Stability against breakup of charges (+3, +2, −1, −2, −2) of masses (∞, 5, 2, 2, 1)

Five point charges move in continuous three-dimensional space, with H = Σ pᵢ²/2mᵢ + Σᵢ<ⱼ qᵢqⱼ/rᵢⱼ and ħ = 1. Particles 1 to 5 have charges +3, +2, −1, −2, −2 and masses ∞, 5, 2, 2, 1. E is the bottom of the spectrum. Labels such as 13 name groups of particles. Is there a bound state, and by how much?

All bounds are rounded outwards (lower ones down, upper ones up), with T rounded up. Percentages come from the printed numbers and, except the first trial function's, are rounded down.

By the HVZ theorem the continuum starts at the lowest breakup into two fragments. A trial energy proves binding only against lower bounds on those. A fragment with no attraction counts as 0, and a pair with attraction −g/r and ν = 1/mᵢ + 1/mⱼ has −g²/(2ν). Triples are bounded below by a verified local energy (Barta) or by their pairs, and quadruples by a splitting into triples. Upper bounds come from Gaussians or from their own breakups. Rounded outwards:
13: g = 3, ν = 0.5, energy −9
14: g = 6, ν = 0.5, energy −36
15: g = 6, ν = 1, energy −18
23: g = 2, ν = 0.7, energy [−2.858, −2.857]
24: g = 4, ν = 0.7, energy [−11.429, −11.428]
25: g = 4, ν = 1.2, energy [−6.667, −6.666]
123: [−9.014, −9.000], not shown to be below its pair 13
124: [−36.049, −36.000], not shown to be below its pair 14
125: [−18.032, −18.000], not shown to be below its pair 15
134: [−37.404, −37.333], at least 3.7% below its pair 14
135: [−20.504, −20.446], at least 13% below its pair 15
145: [−38.862, −38.771], at least 7.6% below its pair 14
234: [−11.481, −11.428], not shown to be below its pair 24
235: [−6.678, −6.666], not shown to be below its pair 25
245: [−11.451, −11.428], not shown to be below its pair 24
1234: [−39.118, −38.857]
1235: [−21.634, −20.857]
1245: [−45.428, −42.965]
1345: [−39.140, −38.771]
2345: [−11.450, −11.428]

The breakups are:
fragments | their charges | energy
134 + 25 | 0, 0 | [−44.071, −43.999]
1245 + 3 | +1, −1 | [−45.428, −42.965]
235 + 14 | −1, +1 | [−42.678, −42.666]
145 + 23 | −1, +1 | [−41.720, −41.628]
1234 + 5 | +2, −2 | [−39.118, −38.857]
1345 + 2 | −2, +2 | [−39.140, −38.771]
124 + 35 | +3, −3 | [−36.049, −36.000]
135 + 24 | 0, 0 | [−31.933, −31.874]
234 + 15 | −1, +1 | [−29.481, −29.428]
1235 + 4 | +2, −2 | [−21.634, −20.857]
245 + 13 | −2, +2 | [−20.451, −20.428]
125 + 34 | +3, −3 | [−18.032, −18.000]
2345 + 1 | −3, +3 | [−11.450, −11.428]
123 + 45 | +4, −4 | [−9.014, −9.000]
345 + 12 | −5, +5 | 0
The threshold is in [−45.428, −43.999]. If the lowest breakup has oppositely charged fragments, their 1/r tail binds them. So it's enough to get below the breakups whose fragments aren't oppositely charged, which lie at or above −44.071 (134 + 25).

A first trial function is exp(−Σ aᵢⱼrᵢⱼ²), with a₁₃ = 1.3, a₁₄ = 41, a₁₅ = 0.069, a₂₃ = 0.018, a₂₄ = 0.062, a₂₅ = 3.1 and the rest zero. Its kinetic energy is (3/2)Σaν ≈ (3/2)(1.3 × 0.5 + 41 × 0.5 + 0.069 × 1 + 0.018 × 0.7 + 0.062 × 0.7 + 3.1 × 1.2) ≈ 37.5. Each ⟨1/r⟩ is √(8/(πΩ)), where Ω is the pair's resistance in a network of conductances aᵢⱼ: Ω₁₂ = 6.795, Ω₁₃ = 0.7600, Ω₁₄ = 0.02437, Ω₁₅ = 6.818, Ω₂₃ = 7.370, Ω₂₄ = 6.799, Ω₂₅ = 0.3188, Ω₃₄ = 0.7841, Ω₃₅ = 7.397, Ω₄₅ = 6.823. The potential energy is 6 × 0.6122 − 3 × 1.830 − 6 × 10.22 − 6 × 0.6111 − 2 × 0.5878 − 4 × 0.6120 − 4 × 2.826 + 2 × 1.802 + 2 × 0.5867 + 4 × 0.6109 ≈ −74.5. The total, about −37.0, is 19% short of −45.428.

Sums of such Gaussians, with every aᵢⱼ locally optimized as a random search adds terms, under a growing cap on their widths, give in ball arithmetic the upper bounds U. Margins are relative, and rounded down.
Gaussians | U | margin below −45.428 | below −43.999 (no proof) | seconds
1 | −37.1 | −18.4% | −15.7% | 0.1
4 | −43.0 | −5.35% | −2.28% | 0.5
12 | −43.7 | −3.81% | −0.680% | 1.5
35 | −43.978 | −3.20% | −0.0478% | 3.2
100 | −43.999 | −3.15% | 0% | 9.2
300 | −44.533 | −1.98% | 1.21% | 40

U first passes −44.071 with 300 Gaussians, so the system is bound. But U doesn't get below −45.428, so no least binding energy is proved. A separate splitting of H into triples gives E ≥ −51.81, so the binding energy is at most 7.82.

In the last trial state (⟨1/r⟩ is rounded so as to raise the energy, and ⟨r⟩ is uncertified):
pairs | qᵢqⱼ | ⟨1/r⟩ | ⟨r⟩ | ⟨r⟩ of the pair alone
12 | +6 | 2.1115 | 0.575 | –
13 | −3 | 2.6240 | 0.587 | 0.250
14 | −6 | 11.572 | 0.132 | 0.125
15 | −6 | 2.7567 | 0.565 | 0.250
23 | −2 | 2.1913 | 0.679 | 0.525
24 | −4 | 2.1987 | 0.585 | 0.263
25 | −4 | 3.1143 | 0.476 | 0.450
34 | +2 | 2.3600 | 0.609 | –
35 | +2 | 1.6736 | 0.794 | –
45 | +4 | 2.4202 | 0.589 | –
Its potential energy is thus V ≤ −89.061, and its kinetic energy is found to be T ≤ 7.7559/m₂ + 4.3626/m₃ + 67.694/m₄ + 6.9540/m₅. For other masses the same state, best dilated, gives E ≤ −V²/(4T). That proves binding if it's below each breakup whose fragments don't have opposite charges, since a 1/r tail binds any that do. For a fragment of three or more, lighter particles keep the lower bound, and ones f times as heavy at worst multiply it by f. For example:
change | T | E ≤ | those breakups ≥ | verdict
m₂ × 0.8 | 44.922 | −44.14 | −43.81 (134 + 25) | bound
m₂ × 1.25 | 44.224 | −44.83 | −44.31 (134 + 25) | bound
m₃ × 0.8 | 45.079 | −43.98 | −44.08 (134 + 25) | undecided
m₃ × 1.25 | 44.098 | −44.96 | −53.43 (134 + 25) | undecided
m₄ × 0.8 | 52.996 | −37.41 | −44.08 (134 + 25) | undecided
m₄ × 1.25 | 37.765 | −52.50 | −53.43 (134 + 25) | undecided
m₅ × 0.8 | 46.272 | −42.85 | −42.93 (134 + 25) | undecided
m₅ × 1.25 | 43.143 | −45.96 | −45.41 (134 + 25) | bound